Ground-state bootstrap of a Kerr oscillator with two-photon driving

A bosonic mode a has, with no cut-off on the number of quanta,
  H = a†²a² − 6a†a − 0.25(a†² + a²) − 0.1(a†³a + a†a³).
Bound its lowest eigenvalue E₀ on both sides.

Bounds, including derived ones, are rounded outwards (lower ones down, upper ones up). Widths and growth factors come from the printed numbers, and keep two significant digits.

Means are taken in a ground state, averaged over a → −a and complex conjugation, so they are real. The equation of motion is
  [a, H] = −0.3a†²a + 2a†a² − 0.1a³ − 0.5a† − 6a
For y(m, n) = ⟨a†ᵐaⁿ⟩, stationarity is the recursion
  −0.1(m − 3n) y(m + 2, n) + 2(m − n) y(m + 1, n + 1) − 0.1(3m − n) y(m, n + 2) + 0.1n(3n + 2) y(m + 1, n − 1) + (m − n)(m + n − 7) y(m, n) − 0.1m(3m + 2) y(m − 1, n + 1) + 0.05n(n − 1)(2n + 1) y(m, n − 2) − 0.05m(m − 1)(2m + 1) y(m − 2, n) = 0
Some of its first cases, as ⟨[O, H]⟩ = 0, are
  O = a²: −0.2⟨a⁴⟩ + 4⟨a†a³⟩ − 0.6⟨a†²a²⟩ − 10⟨a²⟩ − 1.6⟨a†a⟩ − 0.5 = 0
  O = a†a³: 4⟨a†²a⁴⟩ − 0.8⟨a†³a³⟩ + 0.5⟨a⁴⟩ − 6⟨a†a³⟩ − 3.3⟨a†²a²⟩ − 2.1⟨a†a⟩ = 0
  O = a⁴: −0.4⟨a⁶⟩ + 8⟨a†a⁵⟩ − 1.2⟨a†²a⁴⟩ − 12⟨a⁴⟩ − 5.6⟨a†a³⟩ − 5.4⟨a²⟩ = 0
  O = a†a⁵: −0.2⟨a†a⁷⟩ + 8⟨a†²a⁶⟩ − 1.4⟨a†³a⁵⟩ + 0.5⟨a⁶⟩ − 4⟨a†a⁵⟩ − 8.5⟨a†²a⁴⟩ − 11⟨a†a³⟩ = 0
No operator lowers the ground energy, so ⟨O†[H, O]⟩ ≥ 0:
  O = a: 0.4⟨a†a³⟩ − 2⟨a†²a²⟩ + 0.5⟨a²⟩ + 6⟨a†a⟩ ≥ 0
  O = a†: −0.4⟨a†a³⟩ + 2⟨a†²a²⟩ − 1.1⟨a²⟩ − 2⟨a†a⟩ − 6 ≥ 0
  O = a†a: 0.4⟨a†a³⟩ + ⟨a²⟩ ≥ 0
  O = a²: 0.8⟨a†²a⁴⟩ − 4⟨a†³a³⟩ + 1.6⟨a†a³⟩ + 10⟨a†²a²⟩ + 0.5⟨a²⟩ ≥ 0
  O = a†²: −0.8⟨a†²a⁴⟩ + 4⟨a†³a³⟩ − 5.6⟨a†a³⟩ + 14⟨a†²a²⟩ − 7.3⟨a²⟩ − 16⟨a†a⟩ − 20 ≥ 0

For a short certificate, H equals −14.86 + v†Gv, where the positive pivots of G's Gaussian elimination show that it is a sum of squares:
  v = (a², a†a, a†², 1), G = [0.0505, 0.079, 0, −0.514; 0.079, 0.908, −0.179, −3.537; 0, −0.179, 0.0415, 0.622; −0.514, −3.537, 0.622, 14.777], pivots ≈ 0.051, 0.78, 6.5×10⁻⁴, 0.020
So E₀ ≥ −14.86.

By themselves, squares O†O with O above degree 2 add nothing, since their leading terms can't cancel. They count in the rows that impose both ⟨O†O⟩ ≥ 0 and ⟨O†[H, O]⟩ ≥ 0. The table has the least and greatest ⟨H⟩ that the constraints allow, for all O up to a degree, from exactly checked semidefinite duals. The width between them is relative to 1.29, the best upper bound's gain over the best coherent state, whose energy is about −13.203.

constraints | free moments | lower | upper | width | seconds
squares only | 5 | −14.83 | none | — | 0.02
both, degree 2 | 6 | −14.83 | −5.01 | 7.6 | 0.04
both, degree 3 | 8 | −14.62 | −13.69 | 0.72 | 0.07
both, degree 4 | 10 | −14.533 | −14.10 | 0.34 | 0.09
both, degree 5 | 12 | −14.4962134 | −14.477 | 0.015 | 0.1
both, degree 6 | 14 | −14.49621022 | −14.481 | 0.012 | 0.2
both, degree 7 | 16 | −14.49621022 | −14.49621020 | 1.6×10⁻⁸ | 0.6

A trial state with 70 oscillator states gives E₀ ≤ −14.49621020. With constraints left out at degree 5, each bound's distance from the opposite end of the best interval, [−14.49621022, −14.49621020], grows by the factor in brackets:

restriction | lower | upper
O above degree 2 only annihilates | −14.78 (×89000) | −5.01 (×490)
O above degree 2 has at most one creation operator | −14.585 (×28000) | −12.25 (×120)
⟨O†[H, O]⟩ ≥ 0 only to degree 4, stationarity kept | −14.5035 (×2300) | −14.30 (×10)
⟨O†O⟩ only to degree 4 | −14.4962141 (×1.2) | −14.473 (×1.2)

With ⟨H⟩ at most the trial state's energy, the constraints bound other means, beside uncertified values.

mean of | certified at degree 5 | an optimum with squares only
a†a | [4.33842, 4.33896] | 4.28
a†²a² | [15.9091, 15.9126] | 15.18
a†² + a² | [6.87807, 6.87822] | 6.98

The best coherent state, rounded to a = 2, gives E₀ ≤ −13.200. On the Fock states |2⟩, |4⟩, |6⟩, |8⟩, |10⟩,
  H = [−10, −0.9√3, 0, 0, 0; −0.9√3, −12, −0.65√30, 0, 0; 0, −0.65√30, −6, −1.7√14, 0; 0, 0, −1.7√14, 8, −3.15√10; 0, 0, 0, −3.15√10, 30],
and the vector (0.35, 1, 0.55, 0.17, 0.04) gives E₀ ≤ −14.4920. The ratio ⟨a†²a²⟩/⟨a†a⟩² is in [0.8450, 0.8455], so the number distribution is narrower than Poisson's.